Mean-field theory and entanglement in the XY model in a field on an open chain of four sites

Each site has a spin ½ with Pauli matrices X, Y, Z, and a string is a product of these. Is the lowest energy of a product of single-site states also a lower bound on the lowest eigenvalue E₀?
  (a) H = X₁X₂ + X₂X₃ + X₃X₄ + 2Y₁Y₂ − 2Y₂Y₃ + 2Y₃Y₄ − 5Z₁ − 4Z₂ − 4Z₃ − 5Z₄
  (b) H = 3X₁X₂ − X₂X₃ + 3X₃X₄ − 3Y₁Y₂ + 2Y₂Y₃ − 3Y₃Y₄ − Z₁ − Z₂ − Z₃ − Z₄

Bounds are rounded outwards (lower ones down, upper ones up). Percentages come from the rounded numbers as printed.

(a) Such a product, with Bloch vectors (xᵢ, yᵢ, zᵢ), has the energy E = x₁x₂ + x₂x₃ + x₃x₄ + 2y₁y₂ − 2y₂y₃ + 2y₃y₄ − 5z₁ − 4z₂ − 4z₃ − 5z₄. Each vector has length at most 1, so with one Lagrange multiplier for each site,
  L = 5(x₁² + y₁² + z₁²) + 4(x₂² + y₂² + z₂²) + 4(x₃² + y₃² + z₃²) + 5(x₄² + y₄² + z₄²) ≤ 18,
and completing the squares gives
  2E + L + 18 = 5(z₁ − 1)² + 4(z₂ − 1)² + 4(z₃ − 1)² + 5(z₄ − 1)² + (1/5)(5x₁ + x₂)² + (1/5)(x₃ + 5x₄)² + (1/5)(5y₁ + 2y₂)² + (1/5)(2y₃ + 5y₄)² + (1/20)(8y₂ − 5y₃)² + (39/20)y₃² + (1/95)(19x₂ + 5x₃)² + (336/95)x₃².
So every product of single-site states, and every mixture of them, has E ≥ −(18 + 18)/2 = −18.

Now allow entanglement, and take these blocks side by side (unnormalized, with Z = 1 on ↑):
  5|↑↑↑⟩ − |↑↓↓⟩ on sites 1, 2 and 3, with ⟨Z₁⟩ = 1, ⟨Z₂⟩ = ⟨Z₃⟩ = 12/13, ⟨X₃⟩ = ⟨Y₃⟩ = ⟨X₁X₂⟩ = ⟨Y₁Y₂⟩ = 0, ⟨X₂X₃⟩ = −5/13, ⟨Y₂Y₃⟩ = 5/13
  |↑⟩ on site 4, with ⟨X₄⟩ = ⟨Y₄⟩ = 0, ⟨Z₄⟩ = 1
A term's mean is the product of its parts' means in the blocks. This gives ⟨H⟩ = −5/13 − 2·(5/13) − 5 − 4·(12/13) − 4·(12/13) − 5 = −241/13 ≤ −18.5384. That is 3.0% deeper than the bound on products. So mean-field theory gives no lower bound, and every ground state is entangled.

On any set of mutually anticommuting strings P, Σ⟨P⟩² ≤ 1, because the operator Σ⟨P⟩P has the mean Σ⟨P⟩² and squares to that same number. These inequalities can be added with weights. The weighted sets
  1 × {X₁X₂, Z₁}
  5 × {Y₁Y₂, Z₁}
  2 × {X₂X₃, Y₁Y₂, Z₂}
  3 × {X₁X₂, Y₂Y₃, Z₂}
  4 × {X₃X₄, Y₂Y₃, Z₃}
  1 × {X₂X₃, Y₃Y₄, Z₃}
  6 × {Y₃Y₄, Z₄}
add up to 4⟨X₁X₂⟩² + 3⟨X₂X₃⟩² + 4⟨X₃X₄⟩² + 7⟨Y₁Y₂⟩² + 7⟨Y₂Y₃⟩² + 7⟨Y₃Y₄⟩² + 6⟨Z₁⟩² + 5⟨Z₂⟩² + 5⟨Z₃⟩² + 6⟨Z₄⟩² ≤ 22. By Cauchy–Schwarz, with each squared coupling divided by its coefficient in that sum,
  ⟨H⟩² ≤ 22·(1/4 + 1/3 + 1/4 + 4/7 + 4/7 + 4/7 + 25/6 + 16/5 + 16/5 + 25/6) = 39919/105,
so all states have ⟨H⟩ ≥ −19.4983.

Hence −19.4983 ≤ E₀ ≤ −18.5384, a gap of 5.2% of the trial energy's depth below the spectrum's mean (at 0). Numerically (uncertified) E₀ ≈ −18.6890, so the lower bound has 84% of the slack.

(b) Here E = 3x₁x₂ − x₂x₃ + 3x₃x₄ − 3y₁y₂ + 2y₂y₃ − 3y₃y₄ − z₁ − z₂ − z₃ − z₄. With
  L = 4(x₁² + y₁² + z₁²) + 5(x₂² + y₂² + z₂²) + 5(x₃² + y₃² + z₃²) + 4(x₄² + y₄² + z₄²) ≤ 18,
we have
  2E + L + 9/10 = (1/4)(4x₁ + 3x₂)² + (1/4)(3x₃ + 4x₄)² + (1/4)(4y₁ − 3y₂)² + (1/4)(−3y₃ + 4y₄)² + (1/4)(4z₁ − 1)² + (1/4)(4z₄ − 1)² + (1/5)(5z₂ − 1)² + (1/5)(5z₃ − 1)² + (1/44)(11x₂ − 4x₃)² + (105/44)x₃² + (1/44)(11y₂ + 8y₃)² + (57/44)y₃².
So every product of single-site states has E ≥ −(18 + 9/10)/2 = −9.45.

Now allow entanglement, and start from the state with X₁X₂ = X₃X₄ = −1, Y₁Y₂ = Y₃Y₄ = 1. With c = cos θ and s = sin θ, U = exp(iθG/2) has U†PU = cP + i·sPG if P anticommutes with G. Apply U in turn for
  G = Y₃X₄, c₁ = 24/25, s₁ = −7/25
  G = Y₁X₂, c₂ = 24/25, s₂ = −7/25
  G = Y₂Z₃X₄, c₃ = 24/25, s₃ = −7/25
Only products of the fixed strings have nonzero means in the starting state, so ⟨X₁X₂⟩ = −c₂c₃ = −576/625, ⟨X₂X₃⟩ = 0, ⟨X₃X₄⟩ = −c₁c₃ = −576/625, ⟨Y₁Y₂⟩ = c₂ = 24/25, ⟨Y₂Y₃⟩ = c₁s₃ = −168/625, ⟨Y₃Y₄⟩ = c₁ = 24/25, ⟨Z₁⟩ = −s₂ = 7/25, ⟨Z₂⟩ = −s₂c₃ = 168/625, ⟨Z₃⟩ = −s₁ = 7/25, ⟨Z₄⟩ = −s₁c₃ = 168/625. This gives ⟨H⟩ = 3·(−576/625) + 3·(−576/625) − 3·(24/25) + 2·(−168/625) − 3·(24/25) − 7/25 − 168/625 − 7/25 − 168/625 = −12.9248. That is 37% deeper than the bound on products, so the ground state is entangled.

The weighted sets
  1 × {X₁X₂, Z₁}
  1 × {Y₁Y₂, Z₁}
  2 × {X₂X₃, Y₁Y₂, Z₂}
  2 × {X₁X₂, Y₂Y₃, Z₂}
  3 × {X₃X₄, Y₂Y₃, Z₃}
  1 × {X₂X₃, Y₃Y₄, Z₃}
  2 × {Y₃Y₄, Z₄}
add up to 3⟨X₁X₂⟩² + 3⟨X₂X₃⟩² + 3⟨X₃X₄⟩² + 3⟨Y₁Y₂⟩² + 5⟨Y₂Y₃⟩² + 3⟨Y₃Y₄⟩² + 2⟨Z₁⟩² + 4⟨Z₂⟩² + 4⟨Z₃⟩² + 2⟨Z₄⟩² ≤ 12. By Cauchy–Schwarz,
  ⟨H⟩² ≤ 12·(9/3 + 1/3 + 9/3 + 9/3 + 4/5 + 9/3 + 1/2 + 1/4 + 1/4 + 1/2) = 878/5,
so all states have ⟨H⟩ ≥ −13.2515.

Hence −13.2515 ≤ E₀ ≤ −12.9248, a gap of 2.5% of the trial energy's depth below the spectrum's mean (at 0). Numerically E₀ ≈ −13.0667, so the lower bound has 57% of the slack.